Temple's bound for H₈⁷⁺ as a piece of the square lattice

Nuclei 1–8, each of charge 1, are fixed in the xy plane at (0,0), (0,1), (1,1), (1,2), (2,0), (2,1), (3,1) and (3,2), in units of 1.5. An electron in ℝ³, at distances r₁, …, r₈ from them, has H = −½Δ − 1/r₁ − … − 1/r₈ in atomic units. We enclose its ground energy E from a trial function's mean ⟨H⟩ and variance σ².

Bounds are rounded outwards (lower ones down, upper ones up), and gaps come from the printed numbers. Each basis's ⟨H⟩ and Eckart's numerator are rounded up, and ρ and Eckart's denominator down.

The point group C₂h makes the sites within {1,8}, {2,7}, {3,6} and {4,5} equivalent. The distances, which the sums use unrounded, are
site | to 1 | to 2 | to 3 | to 4 | to 5 | to 6 | to 7 | to 8 | others' charge/distance, summed | ⟨H⟩ in its 1s orbital
1 | 0 | 1.5 | 2.12 | 3.35 | 3 | 3.35 | 4.74 | 5.41 | 2.46 | −2.85
2 | 1.5 | 0 | 1.5 | 2.12 | 3.35 | 3 | 4.5 | 4.74 | 2.87 | −3.18
3 | 2.12 | 1.5 | 0 | 1.5 | 2.12 | 1.5 | 3 | 3.35 | 3.57 | −3.78
4 | 3.35 | 2.12 | 1.5 | 0 | 3.35 | 2.12 | 3.35 | 3 | 2.84 | −3.20

The ground state has no node, so the group leaves it unchanged, and all trial functions below are invariant too. If ρ is at most the next level of that symmetry, then ⟨(H−E)(H−ρ)⟩ ≥ 0, so E ≥ ⟨H⟩ − σ²/(ρ − ⟨H⟩) once ⟨H⟩ < ρ. Birman–Schwinger with N Sturmian shells on each of the 8 sites and a bounded tail certifies these floors under the first three such levels:
N | lowest | second | third | time
2 | −5.83 | −5.65 | −5.51 | 50 ms
4 | −4.29 | −3.55 | −3.14 | 50 ms
6 | −4.15 | −3.19 | −2.76 | 0.1 s
8 | −4.14 | −3.12 | −2.71 | 0.4 s
12 | −4.126 | −3.091 | −2.686 | 4.6 s
So take ρ = −3.1.

As a first trial function u, add up
e^(−1.5rᵢ²) for i = 1,8;
2e^(−1.5rᵢ²) for i = 2,7;
3e^(−0.2rᵢ²) + 10e^(−1.5rᵢ²) for i = 3,6;
−e^(−0.2rᵢ²) + 3e^(−1.5rᵢ²) for i = 4,5.
With T = −½Δ and V = T − H, normalized u has ⟨T⟩ = 0.701, ⟨V⟩ = 4.734, ‖Tu‖² = 1.579, 2⟨Tu,Vu⟩ = 8.760 and ⟨V²⟩ = 24.253. So ⟨H⟩ is in [−4.033, −4.032] and σ² = ‖Hu‖² − ⟨H⟩² ≈ 1.579 − 8.760 + 24.253 − 16.262, from unrounded integrals, is at most 0.811, which gives E ≥ −4.033 − 0.811/0.932 ≥ −4.91.

Now give each site Gaussians with exponents 0.04×2.5ʲ, j = 0–31 for s, 1–10 for p, 1–6 for d and 2–4 for f, and keep their combinations of that symmetry; the interval integrals take 65 s. Temple uses the Ritz vector, and Lehmann's bound is Temple's maximized over the basis, which grows in j or in angular momentum, whichever gives the smaller σ². The split is the percentage of σ² within 0.1 of a site, from 0.1 to 1, and beyond 1 (uncertified).
basis | size | ⟨H⟩ | σ² ≤ | split | Temple | Lehmann | its gap/(−E)
s, j≤3 | 16 | −4.057 | 0.740 | 40/52/8 | −4.84 | −4.77 | 17%
s, j≤6 | 28 | −4.114 | 0.379 | 80/18/2 | −4.49 | −4.45 | 8.2%
s, j≤10 | 44 | −4.1155 | 0.101 | 63/30/7 | −4.215 | −4.210 | 2.3%
s, j≤15 | 64 | −4.1155 | 0.0447 | 17/66/17 | −4.160 | −4.156 | 0.98%
sp, j≤15 | 144 | −4.1218 | 0.0153 | 51/39/10 | −4.137 | −4.134 | 0.30%
spd, j≤15 | 216 | −4.12246 | 0.00694 | 97/2/1 | −4.1293 | −4.1291 | 0.16%
spd, j≤20 | 236 | −4.122467 | 0.000855 | 81/13/6 | −4.12331 | −4.12327 | 0.019%
spd, j≤25 | 256 | −4.122467 | 0.000256 | 35/45/20 | −4.12272 | −4.12268 | 0.0052%
spdf, j≤25 | 304 | −4.122474 | 0.000148 | 56/30/14 | −4.12262 | −4.12260 | 0.0031%
spdf, j≤31 | 328 | −4.1224743 | 8.20×10⁻⁵ | 21/54/25 | −4.122555 | −4.122530 | 0.0014%
In the last row Temple's bound is 8.20×10⁻⁵/1.02 ≈ 8.0×10⁻⁵ under ⟨H⟩, and beats the Sturmian floor −4.126.

Raising the top exponent from 37253 to 3.6×10⁶ divides σ² by 8.1 and lifts Temple's bound by 0.0060, while the unrounded ⟨H⟩ moves by 7×10⁻⁹. A missing cusp costs variance in proportion to (charge × ψ)² at the site. The best ψ has |ψ| = 0.063 at {1,8}, |ψ| = 0.16 at {2,7}, |ψ| = 0.54 at {3,6} and |ψ| = 0.20 at {4,5}, which, counting every site, predicts shares of 1%, 7%, 81% and 11%; within 0.1 of the sites, the row spd, j≤15 has 1%, 7%, 81% and 11%.

Leaving out some of the 328 functions moves the two unrounded bounds as follows:
left out | ⟨H⟩ rises by | Lehmann falls by
j>10 | 6.3×10⁻⁶ | 0.061
exponents up to 0.1 | 7.3×10⁻⁷ | 2.7×10⁻⁶
p | 0.00048 | 0.0060
d | 0.00044 | 0.0037
f | 7.0×10⁻⁶ | 7.9×10⁻⁵
those on {1,8} | 0.00050 | 0.00069
those on {2,7} | 0.0027 | 0.0028
those on {3,6} | 0.043 | 0.18
those on {4,5} | 0.0049 | 0.018

The second level's floor from N = 2, −5.65, is under E itself and can't serve as ρ. With ρ = −3.55 from N = 4, Temple's last gap would be 0.00014 in place of 8.0×10⁻⁵. Ignoring symmetry, ρ couldn't exceed the first excited level, about −3.613 (uncertified), which would widen the gap at least 2.0-fold. Lehmann's method with two levels under ρ = −2.69 gives E ≥ −4.122514. Its floor for the second level of this symmetry, with the second Ritz value, puts that level in [−3.083707, −3.083609], which is [1.03876, 1.03891] above E. By Eckart's inequality, at most (⟨H⟩ − E)/(ρ − E) ≤ 4.0×10⁻⁵/1.02 ≤ 4.0×10⁻⁵ of the last Ritz vector's squared norm lies outside the true state. Altogether −4.122514 ≤ E ≤ −4.1224743.